Casimir inequalities for a spin-(½, ½, ½, 3/2) Heisenberg branched chain with four sites and two pendant spins per cell

Each cell n ∈ ℤ has spins aₙ, bₙ, cₙ and dₙ of lengths ½, ½, ½ and 3/2 (ħ = 1), and

H = Σₙ [2 (aₙ·bₙ + bₙ·cₙ) + 3 (bₙ·dₙ + dₙ·bₙ₊₁)].

Bound the ground-state energy per cell, e, in exact rationals by adding angular momenta.

Bounds and percentage ranges are rounded outwards (lower ends down, upper ends up), but a fraction's decimal after ≈ is rounded to the nearest. The gap and percentages come from the printed bounds.

Averaged over n, let x = ⟨aₙ·bₙ + bₙ·cₙ⟩/2 and y = ⟨bₙ·dₙ + dₙ·bₙ₊₁⟩/2, so that e = 4x + 6y. A block here is two groups of spins, with one coupling inside each and one between them. The pairs in a group of total length A add up to [A(A + 1) − Σs(s + 1)]/2, and groups of lengths A ≥ B have a scalar product in [−B(A + 1), AB]. A block's lowest level, averaged over its images under the lattice's symmetries, is a linear inequality on the means, and a linear program combines these.

Single bonds give x ≥ −3/4 and y ≥ −5/4, so e ≥ −3 − 15/2 = −21/2 = −10.5.

Blocks of three spins:
- b₁·(c₁ + d₁) ≥ −½×(2 + 1), so x + y ≥ −3/2 (the last optimum had −2).
- b₂·(d₁ + d₂) ≥ −½×(3 + 1), so y ≥ −1 (was −5/4).
Then e = 4(x + y) + 2y ≥ −6 − 2 = −8. An optimal point is x = −1/2, y = −1.

Blocks of four spins:
- b₁·(a₁ + c₁ + d₁) ≥ −½×(5/2 + 1), so 2x + y ≥ −7/4 (was −2).
- b₂·(d₁ + a₂ + d₂) ≥ −½×(7/2 + 1), so x + 2y ≥ −9/4 (was −5/2).
Then e = (2/3)(2x + y) + (8/3)(x + 2y) ≥ −7/6 − 6 = −43/6 ≈ −7.1667. An optimal point is x = −5/12, y = −11/12.

Blocks of five spins:
- b₂·(d₁ + a₂ + c₂ + d₂) ≥ −½×(4 + 1), so x + y ≥ −5/4 (was −4/3).
Then e = 2(x + y) + 2(x + 2y) ≥ −5/2 − 9/2 = −7. An optimal point is x = −1/4, y = −1. Such blocks of six gain nothing in x and y alone.

All two-group blocks of up to six among seven consecutive spins (ordered a₁, b₁, c₁, d₁, a₂, …), with 12 unknowns, stay at −7.

From above, take products of blocks in which two groups at full length are coupled to their least total spin. The projection theorem gives the moments, and a bond between blocks has their product. Periods of 1 and 2 cells were searched.
- Single spins, repeated every cell: point a₁, c₁, d₁ up and b₁ down. Then x = −1/4 and y = −3/4, so e ≤ −11/2 = −5.5.
- Pairs: nothing lower was found.
- Up to five spins, repeated every two cells: couple d₁ + a₂ + c₂ + d₂ (spin 4) with b₂ to total spin 7/2, pointing up, so that, for example, ⟨a₂·b₂⟩ = −5/16, ⟨d₁·b₂⟩ = −15/16, ⟨aᶻ₂⟩ = 35/72, ⟨dᶻ₁⟩ = 35/24 and ⟨bᶻ₂⟩ = −7/18; point a₁, c₁ up and b₁ down. Then x = (−2×1/4 − 2×5/16)/4 = −9/32 and y = (−2×35/48 − 2×15/16)/4 = −5/6, so e ≤ −49/8 = −6.125.

Numerically, locally translation-invariant density matrices on 9 spins certify e ≥ −6.842 (2 s for the best cluster tried), and a matrix-product state of bond dimension 32 certifies e ≤ −6.828 (0.7 s). The gap between the rational bounds −7 and −49/8 is 0.875, about 13% of |e| ≈ 6.828. By the numerical bounds, the rational lower bound's own error is 18 to 20% of that gap.

The matrix-product state has x = −0.2797 and y = −0.9516 (uncertified). Its excess over −7 is the sum of each inequality's slack times its multiplier:

inequality | slack | multiplier | product
x + y ≥ −5/4 | 0.0187 | 2 | 0.0374
x + 2y ≥ −9/4 | 0.0671 | 2 | 0.1342

These products, from the rounded means, add up to 0.1716.

With coupling J on the y bonds, e = 4x + 2Jy. Other blocks then matter too:
- b₁·(a₁ + c₁) ≥ −½×(1 + 1), so x ≥ −1/2.

J | optimal x, y | e ≥
0 to 2 | −1/2, −3/4 | −2 − (3/2)J
2 to 8 | −1/4, −1 | −1 − 2J